Ground-state bootstrap of coupled anharmonic modes

On the whole of ℝ², with ħ = 1, H = ½(p_x² + p_y²) + V and
  V = 0.25x⁴ + 2y² + 0.5y⁴ + xy² − 0.5xy³.
Bound the ground energy E₀ on both sides.

Bounds, including derived ones, are rounded outwards (lower ones down, upper ones up). Widths, growth factors and percentages come from the printed numbers, and keep two significant digits.

The partial derivatives of V are
  V_x = x³ − 0.5y³ + y²
  V_y = −1.5xy² + 2y³ + 2xy + 4y
Stationarity, ⟨[H, O]⟩ = 0, gives
  O = xp_x: ⟨p_x²⟩ = ⟨x⁴⟩ − 0.5⟨xy³⟩ + ⟨xy²⟩
  O = yp_y: ⟨p_y²⟩ = −1.5⟨xy³⟩ + 2⟨y⁴⟩ + 2⟨xy²⟩ + 4⟨y²⟩
  O = p_x: ⟨x³⟩ − 0.5⟨y³⟩ + ⟨y²⟩ = 0
  O = p_y: −1.5⟨xy²⟩ + 2⟨y³⟩ + 2⟨xy⟩ + 4⟨y⟩ = 0
So E₀ = ⟨ε⟩, with ε = 0.75x⁴ − 1.5xy³ + 1.5y⁴ + 2.5xy² + 4y².

Every state has ⟨O†O⟩ ≥ 0, and the ground state also has ⟨O†[H, O]⟩ ≥ 0, as O cannot lower its energy. For O = ∂_x + W, with a polynomial W, these are ⟨P⟩ ≥ 0 and ⟨N⟩ ≥ 0, where
  P = xV_x + W² − W_x, N = ½V_xx − 2WV_x + 0.5|∇W|², and likewise in the other variables.

From below:
  O = ∂_x − 0.04 + 0.74x − 0.09y − 0.15x² − 0.5xy + 0.99y²: P₁ = 1.0225x⁴ + 0.15x³y − 0.047x²y² − 1.49xy³ + 0.9801y⁴ − 0.222x³ − 0.713x²y + 2.5552xy² − 0.1782y³ + 0.5596x² − 0.0932xy − 0.0711y² + 0.2408x + 0.5072y − 0.7384
  O = ∂_y − 0.11 + 2y + 0.2x² + 0.11xy + 0.04y²: P₂ = 0.04x⁴ + 0.044x³y + 0.0281x²y² − 1.4912xy³ + 2.0016y⁴ + 0.8x²y + 2.44xy² + 0.16y³ − 0.044x² − 0.0242xy + 7.9912y² − 0.11x − 0.52y − 1.9879
  ε − 0.5P₁ − 0.5P₂ = 0.21875x⁴ − 0.097x³y + 0.00945x²y² − 0.0094xy³ + 0.00915y⁴ + 0.111x³ − 0.0435x²y + 0.0024xy² + 0.0091y³ − 0.2578x² + 0.0587xy + 0.03995y² − 0.0654x + 0.0064y + 1.36315
This equals 1.27 + vᵀGv, where the positive pivots of G's Gaussian elimination show that it is a sum of squares:
  v = (y², xy, x², y, x, 1), G = [0.00915, −0.0047, −0.014, 0.00455, −0.0033, 0.0073; −0.0047, 0.03745, −0.0485, 0.0045, −0.013, 0.031; −0.014, −0.0485, 0.21875, −0.00875, 0.0555, −0.14; 0.00455, 0.0045, −0.00875, 0.02535, −0.00165, 0.0032; −0.0033, −0.013, 0.0555, −0.00165, 0.0222, −0.0327; 0.0073, 0.031, −0.14, 0.0032, −0.0327, 0.09315], pivots ≈ 0.0092, 0.035, 0.11, 0.021, 0.0081, 0.0020
Hence E₀ ≥ 1.27.

From above:
  O = ∂_x + 2.1x + 0.2y: N₃ = −4.2x⁴ − 0.4x³y + 2.1xy³ + 0.2y⁴ − 4.2xy² − 0.4y³ + 1.5x² + 2.225
  O = ∂_y + 0.2x + 2.5y: N₄ = 0.6x²y² + 6.7xy³ − 10y⁴ − 0.8x²y − 10xy² − 3.1xy − 17y² + x + 5.145
  −ε − 0.26N₃ − 0.25N₄ + 0.06V_x − 0.02V_y = 0.342x⁴ + 0.104x³y − 0.15x²y² − 0.721xy³ + 0.948y⁴ + 0.06x³ + 0.2x²y + 1.122xy² + 0.034y³ − 0.39x² + 0.735xy + 0.31y² − 0.25x − 0.08y − 1.86475
This equals −2.28 + vᵀGv:
  v = (y², xy, x², y, x, 1), G = [0.948, −0.3605, −0.28, 0.017, 0.23, −0.13; −0.3605, 0.41, 0.052, 0.331, 0.001, 0.17; −0.28, 0.052, 0.342, 0.099, 0.03, −0.27; 0.017, 0.331, 0.099, 0.57, 0.1975, −0.04; 0.23, 0.001, 0.03, 0.1975, 0.15, −0.125; −0.13, 0.17, −0.27, −0.04, −0.125, 0.41525], pivots ≈ 0.95, 0.27, 0.25, 0.034, 0.011, 0.016
Hence E₀ ≤ 2.28.

Give weight 1 to x and y and weight 2 to each momentum. Both conditions, for all O up to a total weight, and stationarity, for products of two such O, form a semidefinite program in the moments. Its least and greatest ⟨H⟩ bound E₀, and its duals are checked exactly. The width between the bounds is relative to the zero-point energy, E₀ − min V ≈ 1.47.

constraints | free moments | lower | upper | width | seconds
⟨V⟩ with position moments only | 14 | −0.0001 | none | — | 0.01
weight 2, without ⟨O†[H, O]⟩ ≥ 0 | 11 | 1.28 | none | — | 0.02
weight 2 (8 operators) | 17 | 1.28 | 1.99 | 0.48 | 0.03
weight 3 (16 operators) | 35 | 1.4627 | 1.487 | 0.017 | 0.09
weight 4 (30 operators) | 52 | 1.465139 | 1.46550 | 2.5×10⁻⁴ | 0.5
weight 5 (50 operators) | 85 | 1.46515142 | 1.46515192 | 3.4×10⁻⁷ | 2
weight 6 (80 operators) | 115 | 1.46515145 | 1.46515146 | 6.8×10⁻⁹ | 12

Trial states give E₀ ≤ 1.480 (Hartree product) and E₀ ≤ 1.46515146 (44 oscillator states a variable). The bootstrap's upper bound passes the first at weight 4.

With constraints left out at weight 4, each bound's distance from the opposite end of the best interval, [1.46515145, 1.46515146], grows by the factor in brackets:

restriction | lower | upper
no product of two momenta | 1.465060 (×7.3) | 1.46563 (×1.4)
⟨O†O⟩ only without momenta | 1.32 (×12000) | 1.511 (×130)
⟨O†O⟩ only to weight 3 | 1.4637 (×120) | 1.4712 (×17)
no O of weight 4 acts on x | 1.4633 (×150) | 1.481 (×45)
no O of weight 4 acts on y | 1.46480 (×28) | 1.4709 (×16)

The same constraints bound other means. The further columns are uncertified.

mean of | certified at weight 4 | a loose optimum at weight 2, without ⟨O†[H, O]⟩ ≥ 0 | Hartree product state
x | [−0.20009, −0.19916] | −0.13 | −0.19
y | [−0.02833, −0.02824] | −0.018 | −0.013
x² | [0.4959, 0.4974] | 0.67 | 0.48
y² | [0.23567, 0.23575] | 0.25 | 0.23
xy | [0.03242, 0.03255] | 0.021 | 0.0024
x⁴ | [0.65439, 0.65512] | 0.50 | 0.62
p_x² | [0.57125, 0.57183] | 0.40 | 0.58

The covariance of x and y is in [0.02675, 0.02693], so they are correlated. The variance of x is at least 0.455, so the dipole sum rule makes its polarizability at least 4 × 0.455² ≥ 0.828. A Gaussian with variances 0.43 and 0.22, centred at (−0.17, −0.01), gives E₀ ≤ 1.4913, above the best upper bound by 1.8% of the zero-point energy.